Cutting a C₁₂H₁₂ non-Kekulé diradical with one square into fragments: lower bounds in the Hubbard model

The molecule is C₁₂H₁₂, with the SMILES [CH2]C(=C)C(C=C)=CC1=CC=C1[CH2]. Its 12 carbons, numbered in that order, have one π orbital each, and the 12 bonds are 1–2–3, 4–5–6, 7–8–9–10–11–12, 2–4, 4–7 and 8–11. The Hamiltonian is H = −t Σ hᵢⱼ + U Σ nᵢ↑nᵢ↓, where hᵢⱼ = Σσ (c†ᵢσ cⱼσ + h.c.) hops along a bond. Here t = 1 and U = 8, so energies are in units of t.

We bound E₀, the lowest energy of this finite lattice model with 12 π electrons, using interacting pieces of at most six atoms.

Bounds are rounded outwards (lower ones down, upper ones up). Gaps and percentages come from the printed numbers.

From above, the best determinant found, with Sᶻ = 1, gives −2.923 and a Lanczos vector of spin 1 over 853,776 determinants gives E₀ ≤ −3.775, with a hopping energy of −7.08. For a lower bound, put xᵢ = nᵢ − 1 and qᵢ = xᵢ²/2. Since Σxᵢ = 0, the on-site terms equal 8Σqᵢ. If H is cut into pieces, E₀ is at least the sum of their lowest eigenvalues, each taken over all electron numbers N and spins S (Anderson's bound).

Start with the bonds. Each term is shared equally among those of the 12 pieces that contain it. Like pieces share a row.

piece | how many | N, S | energy ≥
−h₁₂ + 8q₁ + (8/3)q₂ | 3 | 2, 0 | −0.6667
−h₂₄ + (8/3)(q₂ + q₄) | 2 | 2, 0 | −1.0704
−h₄₅ + (8/3)q₄ + 4q₅ | 5 | 2, 0 | −0.9368
−h₅₆ + 4q₅ + 8q₆ | 1 | 2, 0 | −0.6056
−h₉,₁₀ + 4(q₉ + q₁₀) | 1 | 2, 0 | −0.8285

So E₀ ≥ −3×0.6667 − 2×1.0704 − 5×0.9368 − 0.6056 − 0.8285 = −10.2590. The pieces' ground states disagree: ⟨q₂⟩ is 0.050 in {1, 2} but 0.111 in {2, 4} (the symmetry-averaged trial state has 0.049). Moving a little of a term to the piece where it contributes the higher energy raises the sum.

The next table tunes the shares, then adds a free-electron piece that spans the whole graph (its minimum is −Σ|one-electron levels|), and then lets overlapping pieces trade terms Sᵢ·Sⱼ, xᵢxⱼ and longer hops that cancel in the sum. A piece that lies inside a larger one is dropped. A linking piece is a bond that those rings miss, with its neighbours if that makes at most six.

pieces | how many | atoms in each | equal | tuned | free piece | trades | gap/hopping energy | seconds
bonds | 12 | 2 | −10.259 | −9.942 | −9.036 | −9.036 | 74% | 2.5
stars (an atom and its neighbours) | 8 | 3–4 | −5.598 | −4.449 | −4.449 | −4.416 | 9.1% | 3.4
connected triples | 16 | 3 | −6.512 | −5.479 | −5.479 | −5.390 | 23% | 7.9
squares with linking pieces | 6 | 4–6 | −5.547 | −4.136 | −4.136 | −4.038 | 3.7% | 16
connected sets of four | 20 | 4 | −6.140 | −4.295 | −4.295 | −4.151 | 5.3% | 27
bonds with all their neighbours | 5 | 5–6 | −5.106 | −3.992 | −3.992 | −3.938 | 2.3% | 24

For the bonds with all their neighbours, the three steps remove 84%, 0% and 4% of the equal shares' gap.

Here is a whole certificate on the bonds with all their neighbours, with the shares from the column “tuned” rounded. A piece's slack is its mean in the trial state less its bound.

piece | copies | N, S | energy ≥ | slack
−(h₁₂ + h₂₃) − 0.7h₂₄ − 0.1h₄₅ − 0.15h₄₇ + 8(q₁ + q₂ + q₃) + 2.35q₄ | 1 | tie, 5 to 7 electrons | −0.954 | 0.035
−0.15h₂₄ − 0.75h₄₅ − 0.2h₄₇ − h₅₆ + 2.75q₄ + 7.75q₅ + 8q₆ + 0.3q₇ | 1 | 5, 1/2 | −0.780 | 0.043
−0.15(h₂₄ + h₄₅) − 0.55h₄₇ − 0.4h₇₈ + 2.85q₄ + 0.25q₅ + 6.15q₇ + 0.3q₈ | 1 | 5, 1/2 | −0.427 | 0.079
−0.1h₄₇ − 0.15h₇₈ − 0.05h₈₉ + 0.05(q₄ + q₉) + 1.75q₇ + 0.6q₈ | 1 | 4, 0 | −0.114 | 0.030
−0.45h₇₈ − 0.95h₈₉ − (h₈,₁₁ + h₉,₁₀ + h₁₀,₁₁ + h₁₁,₁₂) − 0.2q₇ + 7.1q₈ + 7.95q₉ + 8(q₁₀ + q₁₁ + q₁₂) | 1 | 6, 0 | −1.734 | 0.046

So E₀ ≥ −0.954 − 0.780 − 0.427 − 0.114 − 1.734 = −4.009. The slacks add up to 0.233, which is this certificate's gap up to rounding, and 34% of that lies in the piece on {2, 4, 5, 7, 8}. The best entry in the table of all the cuts gives −3.938 ≤ E₀ ≤ −3.775.